The fourth S level of three bosons on a centre of charge 18, by projecting the repulsion

Three identical spinless bosons of unit mass and charge −1 move around a fixed charge Z = 18. In the continuum and in atomic units, H = Σᵢ(pᵢ²/2 − 18/rᵢ) + Σᵢ<ⱼ 1/rᵢⱼ. The sector S has L = 0 and even parity, with multiplets at E₁ ≤ E₂ ≤ …. Enclose E₄.

Bounds and ranges are rounded outwards (lower ends down, upper ends up), with the blocks' levels rounded down. The shares kept and each step's gap come from the printed numbers.

Without repulsion the orbitals lie at −162/n², and S begins with 1s³ at −486; 1s²2s at −364.5; 1s²3s at −342; 1s²4s at −334.125; 1s²5s at −330.48. So E₄ ≥ −334.125. As Z → ∞ the fourth level becomes 1s²4s. The hydrogenic Slater integrals of 1s²4s, in units of Z, are F⁰ = 5/8 for 1s²; F⁰ = 22513/390625, G⁰ = 22848/9765625 for 1s4s.

For a projector P on pair functions, Cauchy–Schwarz gives 1/r₁₂ ≥ P(P r₁₂ P)⁻¹P (Bazley). With a single function this replaces ⟨1/r₁₂⟩ by 1/⟨r₁₂⟩. At Z = 18 the three pairs of 1s²4s S are:
pair | number | ⟨1/r₁₂⟩ | ⟨r₁₂⟩ | share kept
1s² S | 1 | F⁰ = 11.25 | 0.1215 | 73%
1s4s S | 2 | F⁰ + G⁰ = 1.080 | 1.336 | 69%
Summed over pairs, that keeps 9.73 of a repulsion of 13.4.

Let P cover all pairs from 1s–4s, so that a boson outside this set feels no repulsion. Lower all omitted orbitals of each l to the first of them, written for instance ≥5s (Fox). This comparison Hamiltonian splits into blocks. The inner block, with all three in the set, has 20 states, starting at −460.326, −349.550, −330.479 and −323.921. The others have infinitely degenerate levels. Here are the lowest few, one for each symmetry of the core, which is named by its largest component:
1s² S + ≥5s: −315.432 − 162/25 ≥ −321.912
1s + ≥2p, ≥2p: −162.000 − 162/4 − 162/4 ≥ −243.000
No such block undercuts −323.921, so E₄ ≥ −323.921.

Next we add hydrogenic shells or compact orbitals r^(l+j) exp(−36r), j = 0, 1, …, whose one-boson levels are also replaced by lower bounds. Compact (1,1) means one s and one p in all. At each step E₄ lies above the lesser of the two block columns, and below full CI in the same orbitals, all verified in interval arithmetic. Gaps are relative to 13.158, the best CI energy's rise above −334.125, and times leave out the integrals and the other moves.
step | added | states | inner block's fourth level | lowest other block | CI | gap | seconds | other moves tried, and their gaps
1 | 1s–4s | 20 | −323.921 | S + ≥5s at −321.912 | −320.409 | 27% | 0.03 | –
2 | compact (1,1) | 40 | −322.099 | S + ≥5s at −320.119 | −320.484 | 12% | 0.02 | 5s: 24%
3 | compact (2,2,1) | 84 | −321.698 | S + ≥5s at −319.763 | −320.574 | 8.5% | 0.02 | 5s: 9.4%
4 | 5s | 116 | −321.601 | S + ≥6s at −317.783 | −320.838 | 5.8% | 0.03 | compact (3,3,2,1): 6.9%; 2p: 8.5%
5 | compact (3,3,2,1) | 224 | −321.436 | S + ≥6s at −317.673 | −320.871 | 4.3% | 0.08 | 6s: 5.3%; 2p: 5.8%
6 | compact (5,4,3,2) | 483 | −321.304 | S + ≥6s at −317.616 | −320.911 | 3.0% | 0.09 | 6s: 3.8%; 2p: 4.3%
7 | compact (7,6,5,4,3) | 1485 | −321.193 | S + ≥6s at −317.552 | −320.938 | 1.9% | 0.2 | 6s: 2.6%; 2p: 3.0%
8 | 6s | 1628 | −321.175 | S + ≥7s at −316.359 | −320.957 | 1.7% | 0.2 | 2p: 1.9%
9 | 7s | 1785 | −321.168 | S + ≥8s at −315.584 | −320.964 | 1.6% | 0.2 | 2p: 1.6%
10 | 8s | 1957 | −321.164 | S + ≥9s at −315.052 | −320.967 | 1.5% | 0.2 | 2p: 1.5%
Thus −321.164 ≤ E₄ ≤ −320.967, from step 10.

These diagnostics are uncertified, and use unrounded values. The last CI state's repulsion of 12.9 comes mainly from the pair symmetries below. The fourth column is the share that the projection misses in each step's own CI state. The last is how far the fourth inner level, whichever state that then is, falls if this symmetry's repulsion is dropped.
symmetry | pairs | repulsion | missed at steps 1–10 | fall
S | 3.00 | 12.9 | 26%, 8.5%, 4.7%, 3.6%, 2.5%, 1.8%, 1.2%, 1.2%, 1.2%, 1.2% | 13.0
In all 0.16 is missed, 99.998% of it in S pairs, against a last gap of 0.197. Traces aside, the CI state (in brackets, the inner block's) has 3.000 (3.000) s bosons, and in unscreened orbitals it includes 90.9% (91.5%) 1s²4s, 5.6% (4.8%) 1s²5s, 2.0% (1.8%) 1s²3s and 0.64% (0.52%) 1s²6s.

The S continuum starts at the lowest S level of two bosons, which a separate calculation puts in [−312.91, −312.90]. So E₄ is bound by 8.05 to 8.27. Step 10's other eigenvalues put E₁ in [−453.471, −453.052], E₂ in [−345.703, −345.496] and E₃ in [−327.494, −327.302]. With the inner block's next level in place of its fourth, the lower bound on E₅ first clears −320.967 at step 2, with −320.119, and reaches −318.251 at step 10, which proves E₅ − E₄ ≥ 2.716.

Beyond first order, Δ = E₄ + (33/32)Z² − 0.74495Z lies in [−0.449, −0.251]. Projection and CI at other charges give:
Z = 6 (1s–6s + 25 compact): E₄ in [−32.970, −32.921], Δ in [−0.315, −0.265]
Z = 10 (1s–8s + 25 compact): E₄ in [−96.035, −95.935], Δ in [−0.360, −0.259]